Is there a complete gap above band 2 of a hexagonal lattice with space group P6̄2c?

An atom in the infinite continuum has H = −∇² + V with

V = −1.5 [sin x − sin y − sin(x − y)] sin z − 0.8 [sin(2x − y) − sin(x − 2y) − sin(x + y)].

The coordinates are the phases bᵢ·r of the cell's reciprocal basis, so ∇² = ∂x² + ∂x∂y + ∂y² + 0.5∂z², with energies in units of ħ²b₁²/2m. Reciprocal vectors G = (h, j, l) have integer entries, and |G|² = h² + hj + j² + 0.5l². Bound Δ = min E₃(k) − max E₂(k), over the whole Brillouin zone of the primitive cell.

Bounds are rounded outwards (lower ones down, upper ones up), and squared distances are rounded up. Percentages and bounds on Δ come from the printed numbers, unless marked “before rounding” or “by slope”.

Term by term V ≥ −(1.5×3 + 0.8×3) = −6.9, and subdividing the cell proves V ≥ v = −3.9. Treated as separate oscillators (uncertified), the wells give Δ ≈ 2.0.

well at (in units of π) | per primitive cell | V | curvatures κ | quanta √(2κ) | lowest level
(2/3, 4/3, 1/2) | 2 | −3.90 | 1.95, 1.95, 1.95 | 1.97, 1.97, 1.97 | −0.95

Symmetry and time reversal leave 1/24 of the zone, a polyhedron with corners Γ = (0, 0, 0), A = (0, 0, 1/2), M = (1/2, 0, 0), K = (1/3, 1/3, 0), L = (1/2, 0, 1/2) and H = (1/3, 1/3, 1/2), where |k|² ≤ 11/24. Plane waves up to a cutoff give upper bounds. On the rest H(k) ≥ d(G) = (|G| − |k|max)² − 3.9. If every d exceeds −0.1, subtracting Σ V|G⟩⟨G|V/(d + 0.1) over them (Schur) gives a lower matrix, whose levels below −0.1 are lower bounds at every k. Where a coarse search puts the edges, the two matrices give:

G² up to | waves | least d | E₂ at Γ | E₃ at K
2 | 23 | (√3 − 0.677)² − 3.9 ≈ −2.8 | ≤ −0.794, no lower bound | ≤ 0.089, no lower bound
4.5 | 73 | (√5 − 0.677)² − 3.9 ≈ −1.5 | ≤ −1.251, no lower bound | ≤ −0.300, no lower bound
7.5 | 157 | (√8 − 0.677)² − 3.9 ≈ 0.7 | [−1.372, −1.296] | [−0.454, −0.366]
11.5 | 273 | (√12 − 0.677)² − 3.9 ≈ 3.9 | [−1.3119, −1.3062] | [−0.396, −0.380]
16 | 443 | (√16.5 − 0.677)² − 3.9 ≈ 7.6 | [−1.30830, −1.30805] | [−0.38725, −0.38656]

With 443 waves, the symmetry points and corners show that Δ ≤ −0.386 + 1.309 = 0.923:

k | levels for V = 0 | lower bands, roughly | E₂ | E₃
Γ | 0, 1/2 (×2) | −1.37 | [−1.309, −1.308] | [−0.282, −0.280]
A | 1/8 (×2), 9/8 (×14) | −1.34 | [−1.340, −1.338] | [−0.194, −0.193]
M | 1/4 (×2), 3/4 (×6) | −1.34 | [−1.324, −1.322] | [−0.368, −0.366]
K | 1/3 (×3) | −1.33 | [−1.332, −1.331] | [−0.388, −0.386]
L | 3/8 (×4) | −1.33 | [−1.333, −1.331] | [−0.301, −0.299]
H | 11/24 (×6) | −1.33 | [−1.332, −1.330] | [−0.288, −0.286]

In between, use that H(k) − |k|² is affine in k. Cut the domain into eight cells and freeze the two lowest states of each centre. Their top Ritz value is at least E₂ and convex in k, so the corners prove E₂ ≤ −1.208:

corners (worst 6 cells) | top Ritz value there
Γ, A, L, (1/6, 1/6, 1/4) | −1.215, −1.279, −1.208, −1.301
(1/6, 1/6, 1/4), A, L, H | −1.297, −1.224, −1.279, −1.255
Γ, M, (1/4, 0, 1/4), (1/6, 1/6, 1/4) | −1.230, −1.247, −1.308, −1.299
Γ, M, (1/6, 1/6, 0), (1/6, 1/6, 1/4) | −1.232, −1.250, −1.306, −1.294
(1/6, 1/6, 1/4), M, L, H | −1.281, −1.254, −1.295, −1.272
(1/6, 1/6, 1/4), M, K, H | −1.278, −1.265, −1.294, −1.261

For E₃, cut the domain afresh, and in each cell add to the lower matrix a large multiple of the projector on the centre's two lowest states. That has rank two, so the least eigenvalue μ is still at most E₃. For any point c, μ − |k − c|² is concave in k, so its least value at the corners bounds the whole cell. With rounded entries this gives E₃ ≥ −0.455:

corners (worst 6 cells) | μ there | c | squared distance to c | least difference
Γ, A, L, (1/6, 1/6, 1/4) | −0.310, −0.227, −0.393, −0.322 | (0.31, 0, 0.31) | 0.145, 0.115, 0.055, 0.027 | −0.455
Γ, M, (1/6, 1/6, 0), (1/6, 1/6, 1/4) | −0.325, −0.409, −0.341, −0.319 | (0.33, 0, 0) | 0.109, 0.029, 0.028, 0.059 | −0.438
Γ, M, (1/4, 0, 1/4), (1/6, 1/6, 1/4) | −0.323, −0.408, −0.306, −0.321 | (0.33, 0, 0) | 0.109, 0.029, 0.038, 0.059 | −0.437
(1/6, 1/6, 0), M, K, (1/6, 1/6, 1/4) | −0.346, −0.382, −0.405, −0.323 | (0.39, 0.21, 0) | 0.062, 0.034, 0.012, 0.093 | −0.417
(1/6, 1/6, 1/4), M, K, H | −0.335, −0.379, −0.395, −0.306 | (0.39, 0.2, 0.07) | 0.075, 0.033, 0.016, 0.106 | −0.412
(1/6, 1/6, 1/4), M, L, H | −0.335, −0.373, −0.313, −0.314 | (0.44, 0.12, 0.18) | 0.067, 0.027, 0.062, 0.086 | −0.402

Conversely, E₂ ≥ −1.3083 at Γ and E₃ ≤ −0.38656 at K, so Δ ≤ 0.92174. The slack is the distance to that, as a share of its size. Now bisect the worst cell repeatedly, each half keeping its parent's bound if that is better. Here the corner values and distances aren't rounded. For comparison, the last column uses only that √(E + 3.9) has slope at most 1 in k, with at least as many cells.

cells | max E₂ ≤ | min E₃ ≥ | Δ ≥ | slack | time | Δ ≥, by slope
3 + 3 | −1.125 | −0.485 | 0.640 | 31% | 1.8 s | −1.955
8 + 8 | −1.208 | −0.450 | 0.758 | 18% | 6.5 s | −1.327
40 + 40 | −1.287 | −0.392 | 0.895 | 2.9% | 31 s | −0.332
200 + 200 | −1.3060 | −0.3873 | 0.9187 | 0.33% | 160 s | 0.272

So 0.9187 ≤ Δ ≤ 0.92174, and the gap is complete. Before rounding, the cutoff's uncertainty in the two levels behind the upper bound makes up 31% of this interval. The cells that could still hold the edges are too spread out to locate them. The oscillator estimate is about 2.2 times the gap.

The same proof at other depths gives:

V scaled by | max E₂ | min E₃ | Δ
0.25 | [0.290, 0.294] | [0.290, 0.292] | [−0.004, 0.002]
0.5 | [−0.162, −0.157] | [0.161, 0.163] | [0.318, 0.325]
0.75 | [−0.708, −0.706] | [−0.066, −0.065] | [0.640, 0.643]
1 | [−1.3083, −1.3060] | [−0.3873, −0.38656] | [0.9187, 0.92174]